A spin-6 Bose gas with collision energies 9, 0, 7, 1, 2, 0, 4: bounds for all particle numbers

N bosons of spin f = 6 share one spatial mode, so each has 13 states. With n_F the number of pairs of total spin F = 0, 2, 4, 6, 8, 10, 12,
H = 9 n₀ + 7 n₄ + n₆ + 2 n₈ + 4 n₁₂.
Bound the ground-state energy E_N for every N, and the energy per pair e = lim 2E_N/N².

Bounds are rounded outwards (lower ones down, upper ones up), and the certificate's constant and x_F terms down. Gaps and percentages come from the printed numbers, and pair fractions are rounded to sum to 1.

The energy per pair is linear in the fractions x_F of pairs with each F, and any condensate bounds it from above. In one Zeeman state the x_F are squared Clebsch–Gordan coefficients, and the energies are about 4 for |6⟩, 2.087 for |5⟩, 2.316 for |4⟩, 2.059 for |3⟩, 3.177 for |2⟩, 2.469 for |1⟩ and 3.051 for |0⟩. The lowest has x = (0, 0, 0, 84/323, 24/133, 1485/7429, 1100/3059). Among all superpositions of two Zeeman states, the following have the two lowest interior minima. The state √p |5⟩ + √(1 − p) |0⟩ has at most (48/23) p² + 3.0511 (1 − p)² + 1.3640 p(1 − p), which is at most 1.564 at p = 0.628. The state √p |5⟩ + √(1 − p) |−4⟩ has at most (48/23) p² + (7086/3059) (1 − p)² + 2.3301 p(1 − p), which is at most 1.678 at p = 0.555. Varying all 13 amplitudes gives e ≤ 1.559, with x ≈ (0.00069, 0.15510, 0.00002, 0.10514, 0.31609, 0.21929, 0.20367).

For k = 1, …, 12, the rank-k multipole's square, N + 2 Σ R_k(F) n_F with the 6j symbol R_k(F) = 13{6 6 F; 6 6 k}, isn't negative. So G_k = Σ R_k(F) x_F ≥ −1/(N − 1), which tends to 0. Minimizing over the x_F under such conditions bounds e from below. Start from e ≥ 0 at x₂ = 1, and each time impose the violated one that gains most. Only the closest runners-up are named, and bounds come from the unrounded minima.
1. G₃ = (−308 x₀ − 184 x₂ + 19 x₄ + 140 x₆ + 58 x₈ − 132 x₁₀ + 121 x₁₂)/308 is −46/77 there. Imposing G₃ ≥ 0 gives e ≥ 0.485, at x₆ = 33/68 and x₁₀ = 35/68. In its place, G₁ (which was −0.93) would give no gain, G₅ (which was −0.11) would give no gain and G₆ (which was −0.14) would give no gain.
2. G₈ = (49742 x₀ − 23902 x₂ + 17461 x₄ − 16485 x₆ + 18657 x₈ + 6193 x₁₀ + 121 x₁₂)/49742 is −0.0967 there. Imposing G₈ ≥ 0 gives e ≥ 0.706, at x₆ ≈ 0.367, x₈ ≈ 0.170 and x₁₀ ≈ 0.463. In its place, G₁ (which was −0.083) would give 0.681, G₄ (which was −0.15) would give 0.565 and G₂ (which was −0.25) would give 0.525.
3. G₂ = (770 x₀ + 609 x₂ + 280 x₄ − 105 x₆ − 370 x₈ − 275 x₁₀ + 484 x₁₂)/770 is −0.297 there. Imposing G₂ ≥ 0 gives e ≥ 1.345, at x₂ ≈ 0.300, x₆ ≈ 0.144, x₈ ≈ 0.511 and x₁₂ ≈ 0.045. In its place, G₁ (which was −0.064) would give 0.829.
4. G₁ = (−42 x₀ − 39 x₂ − 32 x₄ − 21 x₆ − 6 x₈ + 13 x₁₀ + 36 x₁₂)/42 is −0.385 there. Imposing G₁ ≥ 0 gives e ≥ 1.411, at x₂ ≈ 0.139, x₆ ≈ 0.167, x₈ ≈ 0.237, x₁₀ ≈ 0.264 and x₁₂ ≈ 0.193. In its place, G₅ (which was −0.14) would give 1.403.
All 12 now hold. As Σ x_F = 1,
9 x₀ + 7 x₄ + x₆ + 2 x₈ + 4 x₁₂ ≥ 1.4109 + 2.458 G₃ + 3.392 G₈ + 2.334 G₂ + 0.1721 G₁ + 4.4932 x₀ + 3.5291 x₄,
so for every N, 1.4109 N(N − 1) − 8.3561 N ≤ 2E_N ≤ 1.559 N(N − 1). This certificate is rounded. The unrounded one, which isn't printed, proves the stronger 1.411.

Unrounded, the best condensate has, for k ≤ 8, G₁ ≈ 0, G₂ ≈ 0.0068, G₃ ≈ 0, G₄ ≈ 0.17, G₅ ≈ 0, G₆ ≈ 0.010, G₇ ≈ 0.13, G₈ ≈ 0.038. With its energy rounded up to 1.559, the excess of 0.1481 over 1.4109 comes from the certificate's terms (multiplier times value in the unrounded state), led by 3.392·0.0377 for G₈ (86%), 2.334·0.00685 for G₂ (11%) and 4.4932·0.000689 for x₀ (2%). The other 1% is rounding.

Any q of the bosons have at least the q-particle ground energy, so that energy per pair also bounds e. It can be taken for the plain H, or after subtracting the best multiples of the G_k.
q | levels | e ≥, plain | e ≥, with G_k | gap | time
2 | 7 | 0.000 | 1.411 | 17% | 1 ms
3 | 25 | 0.461 | 1.411 | 17% | 0.1 s
4 | 86 | 0.777 | 1.411 | 17% | 0.4 s
6 | 676 | 1.108 | 1.411 | 17% | 6 s
Gaps are shares of 219/91 − 1.559, the gain over the mean pair energy. So 1.411 ≤ e ≤ 1.559, with the lower bound from the unrounded certificate. With the energy capped at that upper bound, the linear program proves that the optimal condensate has x₀ ≤ 0.033 and a spin per boson, √(42 G₁), of at most 3.96.

At finite N, the bounds on E_N are:
N | ≥ (same certificate) | ≥ (linear program at this N) | ≤ (diagonalization) | ≤ (condensate)
4 | −8.3 | 0.6 | 4.7 | 9.4
5 | −6.8 | 2.1 | 10.0 | 15.6
6 | −4.0 | 4.1 | 16.7 | 23.4
8 | 6.0 | 9.7 | 35.0 | 43.7
9 | 13.1 | 14.5 | 46.2 | 56.2